Which orbitals give the best lower bound from a few operators: one C–O σ bond and two lone pairs of dihydroxycarbene with its C–O3 bond stretched to 2.45 Å

Dihydroxycarbene (CH₂O₂, SMILES O[C]O, with its heavy atoms numbered from the left), with its C–O3 bond stretched from 1.29 to 2.45 Å. We keep 6 electrons in 4 localized RHF/6-31G orbitals, and freeze the other 18. Filled in the mean field: 1 = sp(O3), 2 = s(C), 3 = σ(C–O3). Empty: 4 = σ*(C–O3).

Let a_p and b_p remove an up and a down electron from orbital p, and E_pq = a_p†a_q + b_p†b_q. Then H = Σ h_pq E_pq + ½ Σ (pq|rs) (E_pq E_rs − δ_qr E_ps) is defined by these rounded integrals, with h_pq = h_qp and (pq|rs) = (qp|rs) = (rs|pq). Any others are set to zero. That can drop small repulsion integrals. With that and the rounding, this H is only a model of the active space. Energies are in millihartree.
h11 = −3208, h22 = −2331, h33 = −2645, h44 = −2148, h12 = −12, h13 = −221, h14 = 66, h23 = −86, h24 = −144, h34 = 262
(11|11) = 862, (11|22) = 217, (11|33) = 582, (11|44) = 339, (22|22) = 660, (22|33) = 299, (22|44) = 502, (33|33) = 580, (33|44) = 395, (44|44) = 507
(13|13) = 76, (14|14) = 28, (23|23) = 20, (24|24) = 81, (34|34) = 137
(11|12) = 2, (11|13) = −18, (11|14) = 8, (11|23) = 8, (11|24) = 35, (11|34) = −196, (22|12) = −5, (22|13) = 19, (22|14) = −17, (22|23) = −9, (22|24) = −4, (22|34) = 126, (33|13) = 47, (33|14) = −24, (33|23) = 16, (33|24) = 41, (33|34) = −131, (44|12) = −4, (44|13) = 22, (44|14) = −18, (44|23) = 5, (44|24) = 12, (44|34) = 57
(12|13) = −2, (12|34) = −2, (13|14) = −45, (13|23) = 4, (13|24) = 6, (13|34) = −7, (14|23) = −2, (14|24) = −3, (23|24) = 38, (24|34) = −8

E₀ is the lowest energy of this finite-basis H for 6 electrons with total spin 0. ⟨H⟩ is linear in the moments γ_pq = ⟨E_pq⟩ and Γ(pq|rs) = ⟨E_pq E_rs⟩ − δ_qr γ_ps, the spin-free one- and two-electron reduced density matrices (RDMs). As H is real, we can take the state to be real, with γ_pq = γ_qp and Γ(pq|rs) = Γ(rs|pq) = Γ(qp|sr). Minimizing ⟨H⟩ over all values of the moments that meet a chosen set of necessary conditions is a semidefinite program, and gives a lower bound (the variational 2-RDM method, or bootstrap).

Our operators are the excitations E_pq, the triplet excitations M_pq = √6 b_p†a_q, the singlet pairs S_pq = b_q a_p + b_p a_q, the triplet pairs T_pq = √6 a_q a_p, the hole pairs S† and T†, and c_p = √2 a_p and c†. The square roots only clear fractions. Averaging a state over all directions of its spin leaves γ and Γ unchanged, so we always do so, for trial states too. Then γ and Γ determine the averages of our operators' products. Normal ordering gives
⟨M_pq†M_rs⟩ = 3δ_pr γ_qs − Γ(qp|rs) − 2Γ(qs|rp)
⟨S_pq†S_rs⟩ = Γ(pr|qs) + Γ(ps|qr)
For holes, add 2δ_pq w_rs + 2δ_rs w_pq − δ_ps w_rq − δ_rq w_ps to each Γ(pq|rs), where w = δ − γ.

The N-representability conditions that we impose are:
- Sum rules, two for the number of electrons and one for the total spin: Σ γ_pp = 6, Σ_r Γ(pq|rr) = 5γ_pq and Σ_r Γ(pr|rq) = −γ_pq.
- Box bounds: 0 ≤ γ_pp ≤ 2, 0 ≤ Γ(pp|qq) ≤ 4, and any other γ is within ±1 and Γ within ±2.
- ⟨A†A⟩ ≥ 0 for each single operator A above.
- The square O†O has ⟨O†O⟩ ≥ 0 for every real combination O of the operators in a chosen basis, so that their moment matrix ⟨A†B⟩ is positive semidefinite. It has a block for each type of operator, and the constant 1 counts as type E. Complete blocks give the P (S, T), Q (S†, T†) and G (E, M) conditions. With only two holes, Q alone would already be exact.

This H is small enough to diagonalize, so we do that first. To make a trial state, we take the main kets of the exact lowest state, and optimize and round their amplitudes. This trial state, which we don't normalize, gives an upper bound. In its kets, pq creates the singlet pair a_p†b_q† + a_q†b_p†, and pp creates a_p†b_p†.
ψ = 200|11 22 33⟩ − 52|11 22 44⟩ + 27|11 22 34⟩ − 17|11 33 44⟩ − 11|11 23 44⟩ − 8|13 22 44⟩ − 8|14 22 33⟩ − 3|22 33 44⟩
Its energy is U ≈ −10110.200, and its correlation energy, counted from its first ket, is 44. The orbitals hold 1.99, 1.98, 1.84 and 0.19 electrons. By the gap we mean U minus the lower bound, and by a gain or loss a rise or fall of the lower bound. We also solve with complete blocks beforehand, and use that bound and E₀ to judge our progress and decide when to stop.

We start with these operators in the basis:
Complete blocks: E, T†
The bound is then −10166.2.

A complete block is the same condition in any orbitals, but a few operators are not, and nor are the box bounds. We add up to 10 operators in these orbitals, and then start again in atom-centred orbitals that span the same space. To set that budget, we made a first run in each set of orbitals, not shown here. Each could go past 10 operators while its gap was still large, but had to stop once it had 22 or more. They added 6 and 6 respectively. We took the smallest number, but at least 10. At each step we look for single operators or small groups that would rule out the current minimizer, and shortlist them, mainly by cheap estimates that use ψ. We try each candidate by solving again, and keep the one that raises the bound most per operator. Those that we show or work through are picked afterwards: the winner, and a sample that favours large gains and violations. Choices are made before rounding, and ties or very near ties are broken arbitrarily. Gains, losses and computed bounds follow from the rounded gaps, so a very small gain or loss shows as zero. Moments, matrix entries, weights and other diagnostics are each rounded from unrounded values, so they can disagree in the last digits, or show as zero when small. Numbers are computed in floating point unless they are called proved. Proved bounds are rounded outwards, and the windows between them come from the printed numbers, as do percentages. By the minimizer we mean the optimal moments, taken near their analytic centre if they aren't unique.

The dual solution is a certificate: it writes ⟨H⟩ as the bound plus nonnegative terms, such as weighted squares. A term's slack is its value in ψ, so the slacks add up to the gap and show where the bound, or ψ, falls short. In a tight certificate, an operator's square can therefore have a large weight only if the operator nearly annihilates ψ. A certificate's split into squares isn't unique, so squares that we quote in different places can come from different splits. If a square averages to −v at the minimizer, forcing it up to zero should raise the bound by about kv²/2, where k is its stiffness. A new operator often gains more than that, since it allows other squares too. One extra solve gives the stiffness of every square: 1/k = gᵀ(∇²Φ)⁻¹g, where g is the gradient of that average with respect to the independent moments, and Φ = −μ Σ log det is the interior-point solver's barrier, summed over the blocks and scalar inequalities, at the central path's point with μ = gap/200.

Step 1. The gap is 56.0. We try 22 candidates, and show 11.
(a) The minimizer has Γ(34|34) = −0.82 (−0.46 in ψ; coefficient 137 in ⟨H⟩, counting every term with this moment), Γ(33|33) = 1.48 (1.80 in ψ), γ22 = 1.95, γ33 = 1.74, γ44 = 0.33, Γ(22|22) = 1.91, Γ(23|23) = 0.01, Γ(24|24) = −0.37 and Γ(44|44) = 0. For O = S33† + 0.6 S44† + 0.4 S22†,
⟨O†O⟩ = [4 − 4γ33 + 2Γ(33|33)] + 0.36[4 − 4γ44 + 2Γ(44|44)] + 0.16[4 − 4γ22 + 2Γ(22|22)] + 2.4Γ(34|34) + 1.6Γ(23|23) + 0.96Γ(24|24) = 0.00 + 0.96 + 0.00 − 1.97 + 0.02 − 0.36 = −1.35, against 0.33 in ψ.
Adding S22†, S33† and S44† would give the enlarged matrix the lowest eigenvalue −0.90, whose eigenvector's square has stiffness 22, which suggests a gain of 8.9. They gain 18.5.
(b) For O = S33† + 0.5 S44†,
⟨O†O⟩ = [4 − 4γ33 + 2Γ(33|33)] + 0.25[4 − 4γ44 + 2Γ(44|44)] + 2Γ(34|34) = 0.00 + 0.67 − 1.64 = −0.97, against 0.20 in ψ.
Adding S33† and S44† would give eigenvalue −0.78 and stiffness 46, so we expect 14. They gain 11.9.
(c) The minimizer has Γ(33|44) = 0.40 (0.08 in ψ) and Γ(34|43) = 0.19. For O = M34 − 0.5 M43,
⟨O†O⟩ = [3γ44 − 2Γ(33|44) − Γ(34|43)] + 0.25[3γ33 − 2Γ(33|44) − Γ(34|43)] + 3Γ(34|34) = 0.00 + 1.06 − 2.46 = −1.40, against 0.33 in ψ.
Adding M34 and M43 would give eigenvalue −1.1 and stiffness 20, so we expect 12. They gain 10.9.
Gains from other candidates: M13 and M34 → 0.5; M14 and M24 → 0.3; M24 and M34 → 0.5; M33 and M34 → 2.5; M34 and M44 → 2.5; S33 and S44 → 9.6; S34 and S44 → 1.0; S33† and S34† → 5.4.
We keep S22†, S33† and S44†. To see why S33† and S44† go together, note that S33†|11 22 44⟩ = S44†|11 22 33⟩. These kets have amplitudes −52 and 200 in ψ, so they cancel in S33† + 0.26 S44†. Its square averages to 0 in ψ, against 0.24 for S33† alone. The new certificate has S44† in the square of S22† + 0.55 S33† + 0.29 S44†, with weight 33, and its cross terms with S44† supply 21 of the coefficient 137 of Γ(34|34) in ⟨H⟩.

Step 2. The gap is 37.5. We try 22 candidates.
Slack in each block or other part of the certificate, leaving out any that rounds to zero: single operators 0.1, E 36.9, S† 0.5.
As a check, we then solve for each operator not yet in block S†, with these gains: S11† → 0.5; S12† → 0.3; S13† → 1.4; S14† → 2.5; S23† → 1.1; S24† → 1.9; S34† → 27.7.
The best of these is also the best of our candidates. We keep S34†, which puts a singlet pair into σ(C–O3) and σ*(C–O3).

Step 3. The gap is 9.77. We try 23 candidates, and show 9.
add | lowest eigenvector of the enlarged matrix | eigenvalue −v | eigenvector's square in ψ | k | kv²/2 | gain
M14, M24 | 0.8 M14 − 0.5 M24 | −0.040 | 0.012 | 200 | 0.16 | 0.24
M14, M31 | 0.9 M14 + 0.4 M31 | −0.12 | 0.073 | 240 | 1.7 | 1.52
M14, M44 | 0.8 M14 + 0.6 M44 | −0.30 | 0.011 | 130 | 5.9 | 4.47
M22, M32 | M22 + 0.1 M32 | −0.011 | 0.0039 | 2400 | 0.15 | 0.14
S14, S33, S44 | 0.8 S44 − 0.6 S14 + 0.2 S33 | −0.10 | 0.087 | 340 | 1.7 | 1.51
S11† | 0.8 S11† − 0.6 S34† + 0.2 S33† + … | −0.16 | 0.004 | 340 | 4.4 | 6.43
S13† | 0.7 S13† + 0.6 S34† + 0.2 S22† + 0.2 S33† + … | −0.20 | 0.004 | 200 | 4.0 | 4.75
S23† | 0.8 S23† + 0.5 S22† + 0.2 S33† + 0.2 S34† + … | −0.016 | 0.0007 | 520 | 0.07 | 0.34
S24† | 0.7 S24† + 0.5 S33† − 0.4 S34† − 0.2 S22† + … | −0.025 | <0.0001 | 380 | 0.12 | 0.12
We keep S11†, which puts a singlet pair into sp(O3). Since S11† puts an electron into the nearly full sp(O3), it nearly annihilates ψ, and its square averages to only 0.0008 there. The new certificate has S11† in the square of S11† − 0.39 S34† + 0.38 S33† + 0.07 S44† + …, with weight 79, and its cross terms with S11† supply 24 of the coefficient 28 of Γ(14|14) in ⟨H⟩.

Step 4. The gap is 3.34. We try 21 candidates, and show 8.
Slack by part: single operators 0.61, E 2.67, S† 0.06.
(a) The minimizer has Γ(14|33) = −0.22 (−0.13 in ψ; coefficient −48 in ⟨H⟩) and Γ(11|33) = 3.58 (3.67 in ψ). For A = S13† and B = S34†,
⟨A†A⟩ = 2 − γ11 − γ33 + Γ(11|33) + Γ(13|31) = 0
⟨A†B⟩ = −γ14 + Γ(13|34) + Γ(14|33) = −0.16, ⟨B†B⟩ = 2 − γ33 − γ44 + Γ(33|44) + Γ(34|43) = 0.10
So O = A + 0.7B has ⟨O†O⟩ = −0.18, against 0.011 in ψ.
Adding S13† would give eigenvalue −0.13 and stiffness 250, so we expect 2.1. It gains 3.08.
(b) The minimizer has Γ(14|44) = 0.089 (0.01 in ψ; coefficient −36 in ⟨H⟩), Γ(11|44) = 0.42 (0.36 in ψ), γ44 = 0.229, Γ(14|41) = −0.17 and Γ(44|44) = 0.15. For O = M14 + 0.7 M44,
⟨O†O⟩ = [3γ44 − 2Γ(11|44) − Γ(14|41)] + 0.49[3γ44 − 3Γ(44|44)] − 4.2Γ(14|44) = 0.02 + 0.12 − 0.37 = −0.23, against 0.017 in ψ.
Adding M14 and M44 would give eigenvalue −0.17 and stiffness 160, so we expect 2.3. They gain 2.15.
(c) The minimizer has Γ(34|44) = −0.106 (−0.07 in ψ; coefficient 114 in ⟨H⟩), Γ(13|44) = 0.101 (0.05 in ψ; coefficient 44 in ⟨H⟩), Γ(14|43) = −0.080, Γ(33|44) = 0.153, Γ(34|43) = 0.002 and Γ(44|44) = 0.148. For O = S34 + 0.9 S44 − 0.6 S14,
⟨O†O⟩ = [Γ(33|44) + Γ(34|43)] + 1.62Γ(44|44) + 0.36[Γ(11|44) + Γ(14|41)] + 3.6Γ(34|44) − 1.2[Γ(13|44) + Γ(14|43)] − 2.16Γ(14|44) = 0.155 + 0.240 + 0.090 − 0.382 − 0.025 − 0.192 = −0.114, against 0.13 in ψ.
Adding S14, S34 and S44 would give eigenvalue −0.052 and stiffness 240, so we expect 0.32. They gain 0.41.
Gains from other candidates: M14, M33 and M44 → 2.21; M14 and M34 → 0.81; S14, S33 and S44 → 0.10; S12† → 0.15; S24† → 0.15.
We keep S13†, which puts a singlet pair into sp(O3) and σ(C–O3). Since S13† puts an electron into the nearly full sp(O3), it nearly annihilates ψ, and its square averages to only 0.0057 there. The new certificate has S13† in the square of S13† + 0.1 S22† + 0.09 S11† + 0.03 S33† + …, with weight 155, and its cross terms with S13† supply −75 of the coefficient −442 of γ13 in ⟨H⟩.

With 6 operators added, the bound is −10110.458 and the gap is 0.258. We stop here, because little is left to gain in this way.

The sum-of-squares certificate for the conditions that we chose, rounded to rational numbers and verified in exact arithmetic, proves E₀ ≥ −10110.458. These are some of its main squares:
weight | operator | slack
270 | E13 − 0.65 E14 + 0.42 E33 − 1.49 + … | 0.056
161 | E44 + 0.96 E22 + 0.77 E33 − 3.63 + … | 0.038
129 | S33† − 0.69 S34† + 0.23 S11† + 0.19 S44† + … | 0.0002
The sum E33 + E44 counts the electrons in σ(C–O3) and σ*(C–O3) together, and that number fluctuates much less than its parts: its variance is 0.037 in ψ, against 0.30 for E44 alone.

With the trial state, we have proved −10110.458 ≤ E₀ ≤ −10110.199, a window of 0.259, or 0.59% of ψ's correlation energy. Our earlier diagonalization gave E₀ ≈ −10110.236, so the lower bound is off by 0.222 and the upper by 0.037.

Now take atom-centred orbitals. In terms of the first set of orbitals χ, they are:
1 = sp(O3) ≈ χ1
2 = s(C) ≈ χ2
3 = p(C→O3) ≈ 0.47χ3 + 0.88χ4
4 = p(O3→C) ≈ 0.88χ3 − 0.47χ4
The integrals are rounded afresh, so E₀ may change a little:
h11 = −3208, h22 = −2330, h33 = −2041, h44 = −2751, h12 = −12, h13 = −50, h14 = −225, h23 = −168, h24 = −7, h34 = −63
(11|11) = 862, (11|22) = 217, (11|33) = 231, (11|44) = 691, (22|22) = 660, (22|33) = 562, (22|44) = 239, (33|33) = 592, (33|44) = 265, (44|44) = 755
(14|14) = 103, (23|23) = 99, (24|24) = 2, (34|34) = 7
(11|12) = 2, (11|14) = −19, (11|23) = 35, (11|24) = −9, (11|34) = −7, (22|12) = −5, (22|13) = −7, (22|14) = 24, (22|23) = −9, (22|24) = −6, (22|34) = −16, (33|12) = −5, (33|13) = −8, (33|14) = 28, (33|23) = 15, (33|24) = 2, (33|34) = −13, (44|13) = 3, (44|14) = 53, (44|23) = 42, (44|24) = −8, (44|34) = 3
(12|14) = −2, (13|14) = −5, (14|23) = 8, (14|34) = 7, (23|24) = −4, (23|34) = 9

As before, we first diagonalize H, solve with complete blocks, and make a trial state:
ψ = 200|11 22 44⟩ + 193|11 22 34⟩ + 44|11 22 33⟩ − 27|11 33 44⟩ − 16|11 24 33⟩ − 15|13 22 44⟩ − 7|11 23 44⟩ − 6|14 22 33⟩ − 5|22 33 44⟩
Its energy is U ≈ −10108.657. The orbitals hold 2.00, 1.98, 0.69 and 1.33 electrons.

With the same starting basis, the bound is −10155.8.

Step 1. The gap is 47.1. We try 22 candidates, and show 6.
Slack by part: single operators 9.5, E 37.6.
Terms with most slack, taking at most one from each block: the square of E33 + 0.46 E22 − 0.44 E34 − 1.17 + … with weight 105 has 23; the square of S44† with weight 109 has 7.
The off-diagonal moments that lower the minimizer's energy most, relative to ψ, are Γ(23|23) = −0.25 (−0.09 in ψ; coefficient 99 in ⟨H⟩), Γ(14|14) = −0.09 (0.00 in ψ; coefficient 103 in ⟨H⟩) and γ14 = 0.065 (0.045 in ψ; coefficient −450 in ⟨H⟩).
add | eigenvector | −v | in ψ | k | kv²/2 | gain
M14, M43 | 0.7 M43 + 0.7 M14 | −0.21 | 0.031 | 110 | 2.4 | 2.6
M33, M34, M43 | 0.7 M43 − 0.5 M34 + 0.4 M33 | −1.2 | 0.18 | 18 | 13 | 21.2
M34, M43, M44 | 0.7 M43 − 0.6 M34 − 0.4 M44 | −1.2 | 0.19 | 18 | 13 | 19.3
S33, S34, S44 | 0.7 S33 + 0.5 S44 − 0.5 S34 | −0.80 | 0.14 | 44 | 14 | 17.3
S33†, S34†, S44† | 0.7 S44† + 0.6 S33† + 0.4 S34† | −0.76 | 0.13 | 38 | 11 | 27.0
S34†, S44† | S44† + 0.3 S34† | −0.15 | 0.007 | 4500 | 51 | 21.9
We keep S34† and S44†. Note that S44†|11 22 33⟩ = −S34†|11 22 34⟩. These kets have amplitudes 44 and 193 in ψ, so they cancel in S44† + 0.23 S34†. Its square averages to 0.00001 in ψ, against 0.065 for S44† alone. The new certificate has S34† in the square of S44† + 0.24 S34†, with weight 179.

Step 2. The gap is 25.17. We try 22 candidates, and show 9.
Terms with most slack: the square of E23 + 0.25 E32 − 0.13 E14 + 0.2 + … with weight 200 has 11.
(a) The minimizer has Γ(23|23) = −0.35 (−0.09 in ψ; coefficient 99 in ⟨H⟩), Γ(34|34) = −0.16 (0.15 in ψ; coefficient 7 in ⟨H⟩), Γ(24|24) = −0.16 (−0.02 in ψ; coefficient 2 in ⟨H⟩), γ22 = 1.95, γ33 = 0.77, γ44 = 1.31, Γ(22|22) = 1.90, Γ(33|33) = 0.04 and Γ(44|44) = 0.66. For O = S22† + 0.7 S44† + 0.6 S33†,
⟨O†O⟩ = [4 − 4γ22 + 2Γ(22|22)] + 0.49[4 − 4γ44 + 2Γ(44|44)] + 0.36[4 − 4γ33 + 2Γ(33|33)] + 2.8Γ(24|24) + 2.4Γ(23|23) + 1.68Γ(34|34) = 0.00 + 0.04 + 0.36 − 0.45 − 0.84 − 0.27 = −1.16, against 0.52 in ψ.
Adding S22† and S33† would give eigenvalue −0.69 and stiffness 30, so we expect 7.1. They gain 17.14, and separately they gain 6.90 and 5.08.
(b) The minimizer has Γ(22|33) = 1.49 (1.35 in ψ) and Γ(23|32) = −0.67. For O = M23 − 0.3 M32,
⟨O†O⟩ = [3γ33 − 2Γ(22|33) − Γ(23|32)] + 0.09[3γ22 − 2Γ(22|33) − Γ(23|32)] + 1.8Γ(23|23) = 0.00 + 0.32 − 0.63 = −0.31, against 0.24 in ψ.
Adding M23 and M32 would give eigenvalue −0.28 and stiffness 120, so we expect 4.7. They gain 6.94.
Gains from other candidates: M23 and M24 → 3.80; M34, M43 and M44 → 5.54; S33 and S34 → 2.45; S33, S34 and S44 → 6.86; S11† → 7.95; S11†, S22† and S33† → 24.51; S22† → 6.90.
We keep S22† and S33†. The operator S33† + 1.5 S34† puts an electron into the bonding combination of p(C→O3) and p(O3→C), φ3 + 1.5φ4 (where φ_p is orbital p), which already holds 1.87 electrons. So its square averages to only 0.27 in ψ, against 1.4 for S33† alone. The new certificate has S33† in the square of S22† + 0.37 S33† + 0.27 S34† + 0.2 S44†, with weight 76, and its cross terms with S33† supply −30 of the coefficient −126 of γ34 in ⟨H⟩.

Step 3. The gap is 8.03. We try 22 candidates.
Slack by part: single operators 0.5, E 7.5.
As a check, we then solve for each operator not yet in block S†, with these gains: S11† → 7.37; S12† → 0.12; S13† → 1.13; S14† → 0.68; S23† → 0.10; S24† → 0.13.
The best of these is also the best of our candidates. We keep S11†, which puts a singlet pair into sp(O3).

Step 4. The gap is 0.663. We try 22 candidates, and show 6.
add | eigenvector | −v | in ψ | k | kv²/2 | gain
M13, M22 | 0.9 M13 − 0.4 M22 | −0.0010 | 0.0050 | 6200 | 0.003 | 0.004
M13, M23 | M13 − 0.2 M23 | −0.0018 | 0.0036 | 5400 | 0.009 | 0.009
M13, M33 | M13 + 0.06 M33 | −0.0050 | 0.0023 | 8500 | 0.11 | 0.079
S12† | 0.7 S12† − 0.4 S22† − 0.4 S34† − 0.3 S33† + … | −0.017 | 0.0001 | 620 | 0.090 | 0.103
S13† | 0.7 S44† − 0.7 S13† + 0.06 S22† − 0.06 S33† + … | −0.016 | 0.0002 | 1100 | 0.14 | 0.212
S14† | 0.8 S14† − 0.6 S44† − 0.1 S34† − 0.05 S22† + … | −0.013 | 0.0006 | 2400 | 0.20 | 0.496
We keep S14†, which puts a singlet pair into sp(O3) and p(O3→C). Note that S14†|14 22 33⟩ = S34†|11 22 34⟩. These kets have amplitudes −6 and 193 in ψ, so they cancel in S14† + 0.031 S34†. Its square averages to less than 0.000001 in ψ, against 0.0012 for S14† alone. The new certificate has S14† in the square of S14† + 0.04 S44† + 0.04 S34† + 0.04 S22† + …, with weight 343, and its cross terms with S14† supply 60 of the coefficient 106 of Γ(14|44) in ⟨H⟩.

With 6 operators added, the bound is −10108.824 and the gap is 0.167. We stop here, because little is left to gain in this way.

The sum-of-squares certificate for the conditions that we chose, rounded to rational numbers and verified in exact arithmetic, proves E₀ ≥ −10108.825. These are some of its main squares:
weight | operator | slack
231 | E23 − 0.24 E22 − 0.19 E42 + 0.53 + … | 0.063
162 | S44† + 0.25 S34† + 0.04 S22† + 0.03 S33† | 0.0003
135 | E12 − 0.22 E44 + 0.18 E42 + 0.28 + … | 0.043

With the trial state, we have proved −10108.825 ≤ E₀ ≤ −10108.657, a window of 0.168. Our earlier diagonalization gave E₀ ≈ −10108.674, so the lower bound is off by 0.151 and the upper by 0.017.

Each set of orbitals has its own trial state, and complete blocks would leave them gaps of 0.037 and 0.016. So to compare them, we give how far each gap is above that:
operators added, at most | localized orbitals | atom-centred orbitals
0 | 56.0 | 47.1
1 | 56.0 | 47.1
2 | 56.0 | 25.15
4 | 9.73 | 8.01
5 | 3.30 | 0.647
6 | 0.221 | 0.151